Proving Temple's hypothesis for ¹A′, ³A′ and ³A″ in LiHeH⁴⁺ (triangle with sides R and 3R/2 at 60°, R = 1.25 bohr)

Two electrons move in the continuum around fixed nuclei: H is a distance R from Li and He is 3R/2 from it, at an angle of 60°, where R = 1.25. In atomic units Ĥ = h₁ + h₂ + 1/r₁₂, with h = −∇²/2 − 1/r_H − 3/r_Li − 2/r_He. Energies omit the nuclear repulsion, 3/1.25 + 2/1.654 + 6/1.875 ≈ 6.809. The point group is Cs, with H at (0.91, 0, 0), Li at (−0.10, −0.75, 0) and He at (−0.31, 1.12, 0). In each of the sectors ¹A′ (totally symmetric), ³A′ and ³A″ (transforming like z), the levels are E₀ ≤ E₁ ≤ …, with each multiplet counted once. How much repulsion must a bound on E₁ keep for Temple's inequality to bound E₀?

Bounds are rounded outwards (lower ones and ρ down, upper ones up). Gaps and widths come from the printed numbers, and the gaps are rounded up.

For a normalized ψ of K symmetrized correlated Gaussians, λ = ⟨Ĥ⟩ is an upper bound and r = (Ĥ − λ)ψ is the residual. If λ < ρ ≤ E₁, then (Ĥ − E₀)(Ĥ − ρ) ≥ 0, which gives Temple's E₀ ≥ λ − ‖r‖²/(ρ − λ). Even with half its kinetic energy, h is certified to stay above −12. So with T the electrons' kinetic energy and any s > 0, Ĥ + c ≥ (T + s)/2 for c = 24 + s/2. Dividing the product by Ĥ + c discounts the residual's short wavelengths, and gives the weighted bound E₀ ≥ λ − μ(ρ + c)/(ρ − λ) for a certified μ ≥ 2⟨r|(T + s)⁻¹|r⟩. Both norms are rounded up far enough to cover the rounding of λ.

The states of h below −0.86 are counted by the eigenvalues above 1 of its Birman–Schwinger kernel. Expanding that in 1950 Sturmians, with a bound on the rest, shows that eigenvalue number 30 is at most 0.976, so there are only 29: 19×a′ + 10×a″. Gaussian orbitals |i⟩ approximate those, and 7×a′ + 3×a″ more, marked °, allow for correlation. Bounds on their residuals prove h ≥ Σ eᵢ|i⟩⟨i| − 0.86(1 − P), where P projects on all 39. These are the main ones used below, with their radius about the centre of charge, their mean inverse distance from each kind of centre (which shows where they sit) and their e:

orbital | √⟨r²⟩ | ⟨1/r_H⟩ | ⟨1/r_Li⟩ | ⟨1/r_He⟩ | e
1a′ | 0.905 | 0.84 | 2.95 | 0.56 | −6.411
2a′ | 1.25 | 0.73 | 0.71 | 1.88 | −4.282
3a′ | 1.33 | 1.42 | 0.87 | 0.75 | −3.266
1a″ | 1.50 | 0.69 | 0.84 | 0.58 | −2.767
4a′ | 1.6 | 0.63 | 0.89 | 0.86 | −2.511
5a′ | 2.0 | 0.52 | 0.85 | 0.44 | −2.347
6a′ | 2.0 | 0.65 | 0.60 | 0.65 | −2.017
2a″ | 2.0 | 0.51 | 0.58 | 0.64 | −1.916
7a′ | 2.5 | 0.44 | 0.48 | 0.62 | −1.816
3a″ | 2.3 | 0.55 | 0.51 | 0.45 | −1.686
9a′ | 2.9 | 0.55 | 0.45 | 0.39 | −1.552
4a″ | 3.1 | 0.40 | 0.44 | 0.36 | −1.444
7a″ | 3.9 | 0.31 | 0.34 | 0.35 | −1.076
11a″° | 2.5 | 0.55 | 0.77 | 0.86 | −0.375
25a′° | 2.4 | 0.89 | 1.72 | 0.59 | −0.161

Without repulsion a configuration has its bare energy, the sum of its e. A state with an electron outside P is only known to lie above −6.411 − 0.86 = −7.271, a ceiling on every bound from these orbitals. Bazley's projection restores part of the repulsion: by Cauchy–Schwarz, 1/r₁₂ is at least the operator that is (Q r₁₂ Q)⁻¹ on a set Q of configurations and 0 elsewhere, so that replacement lowers every level. A bound is set either by an eigenvalue of the matrix inside Q or by something left outside. Q starts from the lowest two configurations. Each later step adds the lowest one outside if that holds the bound down, and otherwise the one that gains most at that step. The first few give a certificate: with their bare energies D on a diagonal and a rounded matrix M ≥ Q r₁₂ Q, completing squares in D + M⁻¹ − x leaves as many negative ones as there are eigenvalues below x. That is done with the exact M⁻¹ and shown rounded, without terms under 0.0005, and rounding M and x can leave it a little below the table's row for the same configurations. The conclusions use each table's last row, and not these short certificates. Each table also shows how far below λ the two bounds on E₀ fall with that ρ, rounded up.

¹A′ has 26·27/2 (a′⊗a′) + 13·14/2 (a″⊗a″) = 442 configurations. With K = 256 (52 s), λ = −11.1427311, ‖r‖² = 0.353, s = 5, c = 26.5 and μ = 5.25×10⁻⁶.

added to Q | its bare energy | ρ set by | ρ | ρ − λ | Temple gap | weighted gap
nothing |  | 1a′ 2a′ | −10.693 | 0.4497311 | 0.785 | 0.0001846
(1a′)² | −6.411 − 6.411 = −12.822 | 1a′ 2a′ | −10.693 | 0.4497311 | 0.785 | 0.0001846
1a′ 2a′ | −6.411 − 4.282 = −10.693 | Q's matrix | −10.094 | 1.0487311 | 0.337 | 0.0000822
1a′ 4a′ | −6.411 − 2.511 = −8.922 | Q's matrix | −10.076 | 1.0667311 | 0.331 | 0.0000809
1a′ 7a′ | −6.411 − 1.816 = −8.227 | Q's matrix | −10.070 | 1.0727311 | 0.330 | 0.0000805
1a′ 3a′ | −6.411 − 3.266 = −9.677 | Q's matrix | −10.066 | 1.0767311 | 0.328 | 0.0000802
(2a′)² | −4.282 − 4.282 = −8.564 | Q's matrix | −10.062 | 1.0807311 | 0.327 | 0.0000799
all 442 |  | Q's matrix | −10.018 | 1.1247311 | 0.314 | 0.0000770

Dropping the repulsion already gives ρ > λ. For the first three, with x = −10.077:

rows of M | rows of M⁻¹, to four decimals | diagonal of D + M⁻¹ − x
0.747  −0.166  −0.035 | 1.3732  0.1424  0.0615 | −1.3718
−0.166  1.741  −0.326 | 0.1424  0.6129  0.1332 | −0.0031
−0.035  −0.326  1.537 | 0.0615  0.1332  0.6803 | 1.8353

The quadratic form is about 1.835(v₃ + 0.034v₁ + 0.073v₂)² − 1.374(v₁ − 0.100v₂)² + 0.0011v₂². Outside Q nothing is below 1a′ 3a′ at −9.677, so E₁ ≥ −10.077, against the table's −10.076.

³A′ has 26·25/2 (a′⊗a′) + 13·12/2 (a″⊗a″) = 403 configurations. With K = 256 (52 s), λ = −10.086535, ‖r‖² = 0.325, s = 5, c = 26.5 and μ = 7.81×10⁻⁶.

added to Q | its bare energy | ρ set by | ρ | ρ − λ | Temple gap | weighted gap
nothing |  | 1a′ 3a′ | −9.677 | 0.409535 | 0.794 | 0.000321
1a′ 2a′ | −6.411 − 4.282 = −10.693 | 1a′ 3a′ | −9.677 | 0.409535 | 0.794 | 0.000321
1a′ 3a′ | −6.411 − 3.266 = −9.677 | Q's matrix | −9.029 | 1.057535 | 0.308 | 0.000130
1a′ 9a′ | −6.411 − 1.552 = −7.963 | Q's matrix | −9.020 | 1.066535 | 0.305 | 0.000129
1a′ 6a′ | −6.411 − 2.017 = −8.428 | Q's matrix | −9.015 | 1.071535 | 0.304 | 0.000128
3a′ 5a′ | −3.266 − 2.347 = −5.613 | Q's matrix | −9.010 | 1.076535 | 0.302 | 0.000127
1a′ 25a′° | −6.411 − 0.161 = −6.572 | Q's matrix | −9.006 | 1.080535 | 0.301 | 0.000127
all 403 |  | Q's matrix | −8.969 | 1.117535 | 0.291 | 0.000123

Dropping the repulsion already gives ρ > λ. For the first three, with x = −9.021:

rows of M | rows of M⁻¹, to four decimals | diagonal of D + M⁻¹ − x
1.819  −0.141  0.024 | 0.5536  0.0501  0.0004 | −1.1184
−0.141  1.561  −0.289 | 0.0501  0.6575  0.0668 | 0.0015
0.024  −0.289  2.827 | 0.0004  0.0668  0.3606 | 1.4186

The quadratic form is about 1.419(v₃ + 0.047v₂)² − 1.118(v₁ − 0.045v₂)² + 0.0006v₂². Outside Q nothing is below 1a′ 4a′ at −8.922, so E₁ ≥ −9.021, against the table's −9.020.

³A″ has 26·13 (a′⊗a″) = 338 configurations. With K = 256 (81 s), λ = −8.472604, ‖r‖² = 0.323, s = 5, c = 26.5 and μ = 2.61×10⁻⁵.

added to Q | its bare energy | ρ set by | ρ | ρ − λ | Temple gap | weighted gap
nothing |  | 1a′ 2a″ | −8.327 | 0.145604 | 2.22 | 0.003258
1a′ 1a″ | −6.411 − 2.767 = −9.178 | 1a′ 2a″ | −8.327 | 0.145604 | 2.22 | 0.003258
1a′ 2a″ | −6.411 − 1.916 = −8.327 | 1a′ 3a″ | −8.097 | 0.375604 | 0.860 | 0.001279
1a′ 3a″ | −6.411 − 1.686 = −8.097 | 1a′ 4a″ | −7.855 | 0.617604 | 0.523 | 0.000788
1a′ 4a″ | −6.411 − 1.444 = −7.855 | Q's matrix | −7.850 | 0.622604 | 0.519 | 0.000782
1a′ 7a″ | −6.411 − 1.076 = −7.487 | Q's matrix | −7.841 | 0.631604 | 0.512 | 0.000772
1a′ 11a″° | −6.411 − 0.375 = −6.786 | Q's matrix | −7.832 | 0.640604 | 0.505 | 0.000761
all 338 |  | Q's matrix | −7.813 | 0.659604 | 0.490 | 0.000740

Dropping the repulsion already gives ρ > λ. For the first three, with x = −7.851:

rows of M | rows of M⁻¹, to four decimals | diagonal of D + M⁻¹ − x
1.585  −0.283  −0.045 | 0.6462  0.0837  0.0137 | −0.6808
−0.283  2.190  −0.028 | 0.0837  0.4675  0.0074 | −0.0085
−0.045  −0.028  2.290 | 0.0137  0.0074  0.4370 | 0.1910

The quadratic form is about −0.681(v₁ − 0.123v₂ − 0.020v₃)² + 0.191(v₃ + 0.047v₂)² + 0.0014v₂². Outside Q nothing is below 1a′ 4a″ at −7.855, so E₁ ≥ −7.855.

Below, E₀ is enclosed by λ and the smallest gap. Separate Ritz calculations bound E₁ from above. The width of E₀'s enclosure is given relative to the ionization energy (the ion's ground energy, from a separate trial function, less this level's upper bound: −6.402 + 11.142 = 4.740 for ¹A′, −6.402 + 10.086 = 3.684 for ³A′, −6.402 + 8.472 = 2.070 for ³A″).

sector | leading configurations of E₀ → E₁ (uncertified) | E₀ | width | E₁ | E₁ − E₀
¹A′ | (1a′)² (94%) → 1a′ 2a′ (93%) | [−11.1428081, −11.1427311] | 0.0016% | [−10.018, −9.981] | [1.124, 1.162]
³A′ | 1a′ 2a′ (99%) → 1a′ 3a′ (98%) | [−10.086658, −10.086535] | 0.0033% | [−8.969, −8.941] | [1.117, 1.146]
³A″ | 1a′ 1a″ (95%) → 1a′ 2a″ (92%) | [−8.473344, −8.472604] | 0.036% | [−7.813, −7.785] | [0.659, 0.689]

The second Ritz value of ψ's Gaussians, −8.917 in ³A′, is above E₁ and would be a false ρ. The lowest triplet is ³A′, as the same methods give ³A″ ≥ −8.473344.